Four strictly correlated dipoles in a row of two Gaussian dots

On a continuous line, the density ρ is a sum of normalized peaks, with weights 1.1 for exp(−0.25x²) and 2.9 for exp(−(x − 3)²). Pairs at distance d repel with w = 1/d³. V is the least mean repulsion of any plan, a joint distribution of the four positions with density ρ.

Bounds on the repulsion are rounded outwards (lower ones down, upper ones up), but the terms of a sum to the nearest. Gaps come from the printed numbers.

Let N(x) be the mean number to the left of x. For falling, convex w, Seidl's plan is optimal (Colombo, De Pascale and Di Marino): draw t uniformly from (0, 1), and put the dipoles where N(x) = t, t + 1, t + 2 and t + 3. It keeps the count in every interval as steady as whole numbers allow. Here the dipoles' territories meet at x = 1.53, 2.67 and 3.29.

To bound its energy, cut t into K equal slices. Since w is convex, a pair's mean repulsion in a slice is at least w at its mean distance (Jensen), and at most the chord of w there, drawn across all distances that the positions' ranges allow (w at the least, if they are unbounded). For K = 5, with the chords from unrounded positions:
t | ranges of the positions | mean positions | repulsion ≥ | ≤
0 to 0.2 | −∞ to −1.28, 1.53 to 1.94, 2.67 to 2.80, 3.29 to 3.43 | −2.0539, 1.7539, 2.7365, 3.3572 | 0.018 + 0.009 + 0.006 + 1.054 + 0.243 + 4.182 ≥ 5.51 | 7.40
0.2 to 0.4 | −1.28 to −0.49, 1.94 to 2.19, 2.80 to 2.92, 3.43 to 3.58 | −0.866, 2.073, 2.861, 3.503 | 0.039 + 0.019 + 0.012 + 2.044 + 0.342 + 3.779 ≥ 6.23 | 8.24
0.4 to 0.6 | −0.49 to 0.16, 2.19 to 2.38, 2.92 to 3.04, 3.58 to 3.78 | −0.163, 2.289, 2.981, 3.675 | 0.068 + 0.032 + 0.018 + 3.018 + 0.376 + 2.992 ≥ 6.50 | 8.57
0.6 to 0.8 | 0.16 to 0.84, 2.38 to 2.53, 3.04 to 3.16, 3.78 to 4.05 | 0.495, 2.459, 3.102, 3.903 | 0.132 + 0.056 + 0.025 + 3.762 + 0.332 + 1.946 ≥ 6.25 | 8.34
0.8 to 1 | 0.84 to 1.53, 2.53 to 2.67, 3.16 to 3.29, 4.05 to ∞ | 1.200, 2.605, 3.226, 4.366 | 0.361 + 0.120 + 0.032 + 4.176 + 0.183 + 0.675 ≥ 5.54 | 8.87

Averaging over the slices, with the last upper bound standing for V in gap/V:
K | V ≥ | V ≤ | gap/V | time
1 | 4.91 | no bound | – | <0.01 s
2 | 5.70 | 33.82 | 462% | 0.01 s
5 | 6.006 | 8.284 | 37% | 0.03 s
20 | 6.075 | 6.208 | 2.2% | 0.08 s
100 | 6.0810 | 6.0868 | 0.095% | 0.3 s
500 | 6.081289 | 6.081582 | 0.0048% | 2 s

The dual certificate is the Kantorovich potential u, whose slope at x is the leftward force from the other dipoles when one is at x. With u(−∞) = 0, uncertified and from unrounded positions:
x | ρ | N(x) | the others | u′ | u
−3 | 0.033 | 0.019 | 1.6, 2.7, 3.3 | 0.01 | 0.02
−2.5 | 0.065 | 0.042 | 1.6, 2.7, 3.3 | 0.02 | 0.03
−2 | 0.11 | 0.087 | 1.7, 2.7, 3.3 | 0.03 | 0.04
−1.5 | 0.18 | 0.159 | 1.9, 2.8, 3.4 | 0.04 | 0.05
−1 | 0.24 | 0.264 | 2.0, 2.8, 3.5 | 0.06 | 0.08
−0.5 | 0.29 | 0.398 | 2.2, 2.9, 3.6 | 0.09 | 0.11
0 | 0.31 | 0.550 | 2.3, 3.0, 3.7 | 0.15 | 0.17
0.5 | 0.29 | 0.703 | 2.5, 3.1, 3.9 | 0.29 | 0.28
1 | 0.27 | 0.843 | 2.6, 3.2, 4.1 | 0.66 | 0.50
1.5 | 0.35 | 0.990 | 2.7, 3.3, 4.9 | 1.94 | 1.08
2 | 0.72 | 1.242 | −1.1, 2.8, 3.5 | 7.10 | 3.05
2.5 | 1.3 | 1.753 | 0.7, 3.1, 4.0 | 18.96 | 9.52
3 | 1.7 | 2.531 | −0.1, 2.3, 3.7 | −1.76 | 16.34
3.5 | 1.3 | 3.297 | −0.9, 2.1, 2.9 | −18.53 | 8.43
4 | 0.61 | 3.769 | 0.7, 2.5, 3.1 | −6.22 | 2.41
4.5 | 0.17 | 3.950 | 1.4, 2.6, 3.3 | −1.54 | 0.74

Moving the peaks, with their shapes fixed (K = 200):
centres | V ≥ | V ≤
0, 1.5 | 9.4723 | 9.4745
0, 2.25 | 7.3633 | 7.3652
0, 4.5 | 5.2559 | 5.2574
0, 6 | 5.1541 | 5.1557